Is ZnBr₂ linear or bent?

Let ρ be the departure of the Br–Zn–Br angle of ZnBr₂ from 180°, in radians, and model the bend as motion in a whole plane with radius ρ. In cm⁻¹,

H = −0.29∇² + V, V = 5521ρ² + 25ρ⁴.

V was fitted to MP2/def2-TZVPP energies along a relaxed scan to ρ = 0.8 (rms error 1 cm⁻¹), and K = 0.29 comes from the mass-weighted length of that path's inner part; the rounded numbers define H. Its levels E(n, ℓ) have n radial nodes and angular momentum ℓ. Bound γ = 1 − 4[E(0,1) − E(0,0)]/[E(1,0) − E(0,0)], which is −1 for a harmonic linear molecule and +1 for a rigidly bent one. All claims are about this model, not about experiment.

Bounds, including derived ones, are rounded outwards (lower ones down, upper ones up). Slacks come from the printed numbers.

V is lowest at 180°, with harmonic quantum 2√(0.29·5521) = 80.03. Put t = ρ². The uncertainty relation in sector ℓ is ⟨−∇²⟩⟨t⟩ ≥ (ℓ + 1)², so a line under V(t) gives a bound. V exceeds its tangent at t = b by 25(t − b)². For ℓ = 0, b = 0.007 gives −0.00123 + 2√(0.29·5521.35), so E(0,0) ≥ 80.0285. For ℓ = 1, b = 0.01 gives −0.00250 + 4√(0.29·5521.5), so E(0,1) ≥ 160.0592. For ℓ = 2, b = 0.02 gives −0.01000 + 6√(0.29·5522), so E(0,2) ≥ 240.0934.

From above, the radial function ρ^p exp(−kt) has ⟨tʲ⟩ = (p + 1)…(p + j)/(2k)ʲ and kinetic energy 2Kk(1 + ℓ²/p), or 2Kk at ℓ = 0. For ℓ = 0, p = 0 and k = 69 give kinetic energy 40.02000 and ⟨V⟩ = 40.00725 + 0.00263, so E(0,0) ≤ 80.0299. For ℓ = 1, p = 1 and k = 69 give kinetic energy 80.04000 and ⟨V⟩ = 80.01449 + 0.00788, so E(0,1) ≤ 160.0624. For ℓ = 2, p = 2 and k = 69 give kinetic energy 120.06000 and ⟨V⟩ = 120.02174 + 0.01575, so E(0,2) ≤ 240.0975.

Barta's bound, the least local energy Hψ/ψ of a nodeless radial function, can follow the shape of V. The function exp(−69.02116t)(1 + 5.45t)^0.0055 has local energy

(80.0298 + 872.355t + 2373.17t² + 119.597t³ + 742.562t⁴)/(1 + 5.45t)²,

which dips to 80.02977 at t = 0 and 80.02978 at t = 0.014. The table gives its minimum, checked by Sturm's theorem, and each bound's slack, which is its distance to the opposite bound in the last row of the final table, relative to the zero-point energy 80.03.

ℓ | Barta's function | bound | slack | slack of the tangent | slack from above
0 | exp(−69.02116t)(1 + 5.45t)^0.0055 | 80.0297 | 0.00021% | 0.0017% | 3.6×10⁻⁵%
1 | ρ exp(−69.03193t)(1 + 4.17t)^0.0095 | 160.0621 | 0.00034% | 0.0040% | 5.0×10⁻⁵%
2 | ρ² exp(−69.08132t)(1 + 1.83t)^0.048 | 240.0972 | 0.00037% | 0.0051% | 1.2×10⁻⁵%

E(1,0) has a node, so Barta's bound does not reach it. Write V = −0.027225 + 5522.65ρ² + 25(ρ² − 0.033)², and replace the square of R = ρ² − 0.033 by RPR ≤ R², where P projects on N states of the oscillator in front, as Bazley and Fox do. That lowers every level and leaves a finite matrix. With Ritz values from above, in N + 1 states:

N | E(0,0) | E(0,1) | E(0,2) | E(1,0) | γ | time
1 | [80.0285, 80.0299] | [160.0597, 160.0624] | [240.0935, 240.0975] | [240.0916, 240.1002] | [−1.00008, −0.99984] | 10 ms
2 | [80.029871, 80.029872] | [160.06236, 160.06237] | [240.09749, 240.09750] | [240.0948, 240.1002] | [−1.00001, −0.99993] | 10 ms
3 | [80.029871, 80.029872] | [160.06236, 160.06237] | [240.09749, 240.09750] | [240.10011, 240.10012] | [−0.999935, −0.999934] | 10 ms

So in this model ZnBr₂ is close to the linear limit. E(1,0) − E(0,2), which is zero for an oscillator, lies in [0.002610, 0.002630]; first order in 25ρ⁴ gives 2·25·0.29/5521 = 0.00263.

Gaps and ratios use the printed bounds unless stated. Intermediate decimals and uncertified values are each rounded from full precision. The verdict uses the row N = 3.